Freezing one spin at a time: a lower bound for a seven-site cluster with 12 bonds in the Hubbard model

The seven sites have one orbital each, and the 12 bonds are 1–2–…–7, 1–4, 1–7, 2–4, 2–5, 2–7 and 3–6. The Hamiltonian is H = −t Σ hᵢⱼ + U Σ nᵢ↑nᵢ↓, where hᵢⱼ = Σσ (c†ᵢσ cⱼσ + h.c.) hops along a bond. Here t = −1 and U = 8, so energies are in units of |t|.

We bound E₀, the lowest energy of this finite lattice model with eight electrons, from below using only 7×7 matrices.

Bounds are rounded outwards (lower ones down, upper ones up), unless marked “about”. Gaps and percentages come from the printed numbers.

The one-electron levels are −2.545, −1.697, −0.871, 0, 0.700, 0.855 and 3.559, so eight free electrons close a shell below a gap of 0.700. Minimizing the one-body part and the interaction separately gives about −2.23. From above, the best determinant found, which breaks spin symmetry with |n↑ − n↓| up to 0.94, gives 3.814 and a Lanczos vector of spin 0 over 1225 determinants gives E₀ ≤ 2.774, a correlation energy of 1.040.

Every multiplet has a state with four electrons of each spin. Write H = H↑ + H↓, where H↑ has the up spins' one-body terms and half of the interaction. The down electrons don't move in H↑ (a Falicov–Kimball model), so its minimum is found by freezing them on four sites, raising those by 4, and filling the lowest four levels. H↓ has the same minimum. There are 35 patterns, in 25 symmetry classes, and all were bounded in interval arithmetic in <0.01 s. These are the lowest eight and the highest two. A bond is cut if just one of its ends holds a frozen electron.

frozen on | equivalent patterns | bonds cut | moving electrons there | energy ≥
{1, 4, 6, 7} | 1 | 7 | 1.26 | 0.9333
{2, 3, 6, 7} | 2 | 6 | 1.20 | 0.9632
{2, 4, 6, 7} | 1 | 9 | 1.22 | 0.9746
{3, 4, 6, 7} | 2 | 7 | 1.25 | 1.0630
{1, 2, 3, 5} | 1 | 8 | 1.18 | 1.0882
{1, 3, 4, 7} | 2 | 7 | 1.22 | 1.1163
{2, 3, 5, 6} | 1 | 6 | 1.16 | 1.1240
{1, 3, 6, 7} | 2 | 6 | 1.26 | 1.1309
{1, 2, 3, 4} | 2 | 5 | 1.16 | 1.6728
{2, 3, 4, 5} | 1 | 5 | 1.18 | 1.8140

With {1, 4, 6, 7} frozen, the filled levels are −1.812, 0, 0.320 and 2.426, and the next is 4.000. Before rounding, the filled levels add up to the table's first energy, so E₀ ≥ 2×0.9333 = 1.8666. That closes 82% of the distance from −2.23 to the upper bound and leaves 87% of the correlation energy.

Nothing yet makes the frozen and the moving electrons share one density, as the two spins do at Sᶻ = 0 in any multiplet. Adding Σ wᵢ(nᵢ↑ − nᵢ↓) to H↑ and subtracting it from H↓ leaves H unchanged, and keeps the halves mirror images. A moving electron now pays wᵢ and a frozen one −wᵢ. The table gives mean densities per spin and site for the pattern above, each rounded on its own, and tuned values of w, with w₁ = 0.

equivalent sites | frozen | moving | trial state | w
1 | 1 | 0.42 | 0.58 | 0
2 | 0 | 0.91 | 0.67 | 0.03
3, 5 | 0 | 0.91 | 0.53 | 0.08
4 | 1 | 0.26 | 0.60 | 0.09
6 | 1 | 0.22 | 0.52 | −0.01
7 | 1 | 0.37 | 0.58 | 0.02

lowest patterns now | bonds cut | filled levels' sum ≥ | Σw over the pattern | energy ≥
{1, 2, 3, 5} | 8 | 1.2230 | 0.19 | 1.0330
{1, 4, 6, 7} | 7 | 1.1346 | 0.1 | 1.0346
{3, 4, 5, 6} | 5 | 1.2756 | 0.24 | 1.0356
{2, 4, 6, 7} | 9 | 1.1715 | 0.13 | 1.0415
{2, 3, 6, 7} | 6 | 1.1619 | 0.12 | 1.0419
{3, 4, 6, 7} | 7 | 1.2264 | 0.18 | 1.0464

So E₀ ≥ 2×1.0330 = 2.0660, and the gap shrinks by 22%, to 68% of the correlation energy. For other U and electron numbers N the same steps give:

U | N | a lowest pattern at w = 0 | bonds cut | E₀ ≥ | with tuned w | E₀ ≤ (determinant)
−4 | 8 | {1, 2, 3, 5} | 8 | −22.111 | −21.801 | −20.598
0.5 | 8 | {1, 4, 6, 7} | 7 | −9.312 | −9.054 | −9.017
2 | 8 | {1, 4, 6, 7} | 7 | −6.722 | −6.140 | −5.456
4 | 8 | {1, 4, 6, 7} | 7 | −3.584 | −3.130 | −1.849
16 | 8 | {2, 3, 6, 7} | 6 | 10.839 | 11.071 | 12.840
8 | 2 | {1} | 3 | −5.039 | −4.541 | −4.242
8 | 4 | {2, 3} | 6 | −7.065 | −6.851 | −5.519
8 | 6 | {3, 5, 6} | 5 | −6.625 | −5.834 | −3.950
8 | 10 | {1, 2, 3, 4, 7} | 4 | 16.327 | 16.700 | 17.962
8 | 12 | {1, 2, 3, 4, 5, 7} | 3 | 33.188 | 33.546 | 34.129